A moment hierarchy for spins 1/2 on a ring of 8 diamonds

All 24 sites have spin s = 1/2. H = Σ J Sᵢ·Sⱼ over 40 bonds:
J = 1 on the path 1–2–…–24, 1–3, 1–23, 1–24, 2–4, 4–6, 5–7, 7–9, 8–10, 10–12, 11–13, 13–15, 14–16, 16–18, 17–19, 19–21, 20–22, 22–24
It has 1.7×10⁷ states and 4096 site symmetries. Enclose its ground-state energy E₀.

Bounds are rounded outwards (lower ones down, upper ones up). Gaps and percentages come from the printed bounds.

Luttinger–Tisza. As a matrix, J + diag(μ) ⪰ 0 for μ = 4 on {1,4,7,10,13,16,19,22} and 1 on {2,3,5,6,8,9,11,12,14,15,17,18,20,21,23,24}. Then H + ½Σ μSᵢ² is a sum of squares, and E₀ ≥ −½Σ μ s(s+1) = −½(8×4×0.75 + 16×1×0.75) ≥ −18.0000. With s² instead, unentangled states have ⟨H⟩ ≥ −6.0000.

Or split H into solvable pieces and their symmetry images, and add up the minima. S(A) sums the spins on the sites A:
  0.5 S₁·S(2,3,23,24) ≥ −0.5×(1/2)×(2 + 1) = −0.75 [8 images]
  0.25 S(1,2,3)² ≥ 0.25×(1/2)×(3/2) = 0.1875 [16 images]
Pairs in several pieces get their full J: 2×0.5 = 1 on 1–2, 2–3 (and pairs equivalent by symmetry). Subtract the squares' s(s+1) terms, 12×0.75 = 9. So E₀ ≥ −8×0.75 + 16×0.1875 − 9 = −12. Luttinger–Tisza's optimum would make 0.5 S₁·S(2,3,23,24) ≈ −1.50, below its minimum.

Singlets on 1–23, 2–3, 4–6, 5–7, 8–9, 10–12, 11–13, 14–15, 16–18, 17–19, 20–21, 22–24 give E₀ ≤ −12×0.75 = −9.

Matrix-product states of spin 0 keeping 3 multiplets (0.7 s) certify E₀ ≤ −9.99999. From below, minimize ⟨H⟩ over moments that obey ⟨O†O⟩ ≥ 0 for O in a growing span of operators, and two commutator conditions that any ground state meets. Quadratics are Sᵢ·Sⱼ, Sᵢ×Sⱼ and the symmetric traceless tensors SᵢᵃSⱼᵇ. Gaps are relative to the best trial energy, −9.99999:
  the identity and the 24 spins, which is Luttinger–Tisza with the best μ (13 moments, <0.1 s): E₀ ≥ −18.0000, gap 80%
  + quadratics on the 40 bonds (67 moments, 0.1 s): E₀ ≥ −10.5869, gap 5.9%
  + quadratics on 80 pairs within distance 2 (148 moments, 0.3 s): E₀ ≥ −10.3140, gap 3.1%
  + quadratics on all 276 pairs (515 moments, 3 s): E₀ ≥ −10.1668, gap 1.7%
  + ⟨[H, Sᵢ·Sⱼ×Sₖ]⟩ = 0 (515 moments, 1 s): E₀ ≥ −10.1582, gap 1.6%
  + ⟨[O†, [H, O]]⟩ ≥ 0 (515 moments, 4 s): E₀ ≥ −10.1180, gap 1.2%
  + Sᵢ(Sⱼ·Sₖ) and Sᵢ·Sⱼ×Sₖ on connected sites (732 moments, 5 s): E₀ ≥ −10.00001, gap <0.001%
So −0.416668 ≤ E₀/24 ≤ −0.416666. Entanglement gains at least −6 + 9.99999 = 3.99999, and the enclosure's width, 0.00002, is <0.001% of that.

The quadratics gain 7.8332 in reaching −10.1668. That bound falls to −10.3793 (3% of the gain lost) without Sᵢ·Sⱼ, falls to −10.2344 (under 1% of the gain lost) without Sᵢ×Sⱼ and falls to −10.1901 (under 1% of the gain lost) without the tensors.

Uncertified mean ⟨Sᵢ·Sⱼ⟩ in the last relaxation (trial state in brackets), for 224 of the 276 pairs:
  distance 1: −0.250 (−0.250) on 32 pairs like 1–2, −0.250 (−0.250) on 8 pairs like 2–3
  distance 2: 0.125 (0.125) on 8 pairs like 1–4, 0.000 (0.000) on 32 pairs like 2–5
  distance 3: 0.000 (0.000) on 32 pairs like 1–5
  distance 4: 0.000 (0.000) on 8 pairs like 1–7, 0.000 (0.000) on 32 pairs like 2–8
  distance 5: 0.000 (0.000) on 32 pairs like 1–8
  distance 6: 0.000 (0.000) on 8 pairs like 1–10
  distance 7: 0.000 (0.000) on 32 pairs like 1–11
The pieces' gap of 20% arises as the trial state's unrounded correlations give 0.5 S₁·S(2,3,23,24) ≈ −0.50 against −0.75. Any other piece is within 0.01 of its minimum.

With ⟨H⟩ at most the trial energy, quadratics and commutators certify that in any ground state ⟨Sᵢ·Sⱼ⟩, averaged over the 32 pairs like 1–2, is in [−0.337, −0.249], out of [−0.75, 0.25]. Likewise S(S+1) ≤ 13.2, so the total spin is at most 3.